Anderson's cluster bound for the Ising model in a tilted field on the infinite chain

Each site is bonded to its two nearest neighbours. With Pauli matrices, H = Σ J ZᵢZⱼ − Σ h Xᵢ − Σ b Zᵢ. Enclose the ground-state energy per site, e₀, for
  (a) J = −1; h = 2; b = 1
  (b) J = −1; h = 2; b = 2
  (c) J = −1; h = 3; b = 1

Bounds are rounded outwards (lower ones down, upper ones up). Percentages come from the rounded numbers as printed.

(a) The lattice contains an open chain of three sites, with bonds 1–2, 2–3. Let K be the same model on this cluster, with J = −2; h = 4 on site 2 and 2 elsewhere; b = 2 on site 2 and 1 elsewhere. Its couplings total ΣJ = −4, Σh = 8, Σb = 4, which is what H has for 4 sites, counting half of each bond at a site. The lattice's symmetries reach every site and every bond, so all copies of K add up to a multiple of H. Hence e₀ is at least K's lowest level divided by that number of sites.

No off-diagonal element is positive, so by Perron–Frobenius some ground state is nonnegative and has every symmetry. Up to the site permutation (1 3), the amplitudes (with their weights) are ψ₁ on ↑↑↑ (1), ψ₂ on ↓↑↑ (2), ψ₃ on ↑↓↑ (1), ψ₄ on ↓↓↑ (2), ψ₅ on ↓↑↓ (1), ψ₆ on ↓↓↓ (1). The weight w counts the configurations that share an amplitude. K is symmetric for the squared norm Σ wψ², and ⟨K⟩ = Σ wψ(Kψ)/Σ wψ². On the amplitudes, K acts as
  (Kψ)₁ = −8ψ₁ − 4ψ₂ − 4ψ₃
  (Kψ)₂ = −2ψ₁ − 2ψ₂ − 4ψ₄ − 2ψ₅
  (Kψ)₃ = −4ψ₁ + 4ψ₃ − 4ψ₄
  (Kψ)₄ = −4ψ₂ − 2ψ₃ + 2ψ₄ − 2ψ₆
  (Kψ)₅ = −4ψ₂ + 4ψ₅ − 4ψ₆
  (Kψ)₆ = −4ψ₄ − 4ψ₅
For any positive ψ, the lowest level is a weighted average of the entry-by-entry ratios Kψ/ψ, as the overlap of ψ with that nonnegative ground state shows. So the least ratio is a lower bound (Barta). ψ = (84, 29, 27, 15, 11, 10) gives Kψ = (−896, −308, −288, −160, −112, −104), so e₀ ≥ (−32/3)/4 = −8/3 ≥ −2.6667.

For an upper bound, give every site the unnormalized amplitudes (3, 1) on ↑, ↓, with ⟨Z⟩ = 4/5 and ⟨X⟩ = 3/5. With 1 bond per site, e₀ ≤ −(4/5)·(4/5) − 2·(3/5) − 4/5 = −2.64.

Hence −2.6667 ≤ e₀ ≤ −2.64, a gap of 1.0% of the trial energy's depth below the spectrum's mean (at 0).

(b) The lattice contains an open chain of three sites, with bonds 1–2, 2–3. Let K be the same model on this cluster, with J = −1; h = 2 on site 2 and 1 elsewhere; b = 2 on site 2 and 1 elsewhere. Its couplings total ΣJ = −2, Σh = 4, Σb = 4, which is what H has for 2 sites.

Now
  (Kψ)₁ = −6ψ₁ − 2ψ₂ − 2ψ₃
  (Kψ)₂ = −ψ₁ − 2ψ₂ − 2ψ₄ − ψ₅
  (Kψ)₃ = −2ψ₁ + 2ψ₃ − 2ψ₄
  (Kψ)₄ = −2ψ₂ − ψ₃ + 2ψ₄ − ψ₆
  (Kψ)₅ = −2ψ₂ + 2ψ₅ − 2ψ₆
  (Kψ)₆ = −2ψ₄ − 2ψ₅ + 2ψ₆
ψ = (44, 11, 11, 4, 3, 2) gives Kψ = (−308, −77, −74, −27, −20, −10), so e₀ ≥ (−7)/2 = −7/2 = −3.5.

For an upper bound, give every site the unnormalized amplitudes (4, 1) on ↑, ↓, with ⟨Z⟩ = 15/17 and ⟨X⟩ = 8/17. With 1 bond per site, e₀ ≤ −(15/17)·(15/17) − 2·(8/17) − 2·(15/17) = −1007/289 ≤ −3.4844.

Hence −3.5 ≤ e₀ ≤ −3.4844, a gap of 0.45% of the trial energy's depth below the spectrum's mean (at 0).

(c) The lattice contains an open chain of four sites, with bonds 1–2, 2–3, 3–4. Let K be the same model on this cluster, with J = −2; h = 3 on sites 1, 4 and 6 elsewhere; b = 1 on sites 1, 4 and 2 elsewhere. Its couplings total ΣJ = −6, Σh = 18, Σb = 6, which is what H has for 6 sites.

Up to the site permutation (1 4)(2 3), the amplitudes (with their weights) are ψ₁ on ↑↑↑↑ (1), ψ₂ on ↓↑↑↑ (2), ψ₃ on ↑↓↑↑ (2), ψ₄ on ↓↓↑↑ (2), ψ₅ on ↓↑↓↑ (2), ψ₆ on ↓↑↑↓ (1), ψ₇ on ↑↓↓↑ (1), ψ₈ on ↓↓↓↑ (2), ψ₉ on ↓↓↑↓ (2), ψ₁₀ on ↓↓↓↓ (1). Now
  (Kψ)₁ = −12ψ₁ − 6ψ₂ − 12ψ₃
  (Kψ)₂ = −3ψ₁ − 6ψ₂ − 6ψ₄ − 6ψ₅ − 3ψ₆
  (Kψ)₃ = −6ψ₁ − 3ψ₄ − 3ψ₅ − 6ψ₇
  (Kψ)₄ = −6ψ₂ − 3ψ₃ − 2ψ₄ − 6ψ₈ − 3ψ₉
  (Kψ)₅ = −6ψ₂ − 3ψ₃ + 6ψ₅ − 6ψ₈ − 3ψ₉
  (Kψ)₆ = −6ψ₂ − 12ψ₉
  (Kψ)₇ = −12ψ₃ + 4ψ₇ − 6ψ₈
  (Kψ)₈ = −6ψ₄ − 6ψ₅ − 3ψ₇ + 2ψ₈ − 3ψ₁₀
  (Kψ)₉ = −3ψ₄ − 3ψ₅ − 6ψ₆ + 4ψ₉ − 6ψ₁₀
  (Kψ)₁₀ = −6ψ₈ − 12ψ₉
ψ = (94, 47, 43, 32, 22, 24, 26, 20, 17, 16) gives Kψ = (−1926, −960, −882, −646, −450, −486, −532, −410, −334, −324), so e₀ ≥ (−882/43)/6 = −147/43 ≥ −3.4187.

For an upper bound, give every site the unnormalized amplitudes (2, 1) on ↑, ↓, with ⟨Z⟩ = 3/5 and ⟨X⟩ = 4/5. With 1 bond per site, e₀ ≤ −(3/5)·(3/5) − 3·(4/5) − 3/5 = −3.36.

Hence −3.4187 ≤ e₀ ≤ −3.36, a gap of 1.7% of the trial energy's depth below the spectrum's mean (at 0).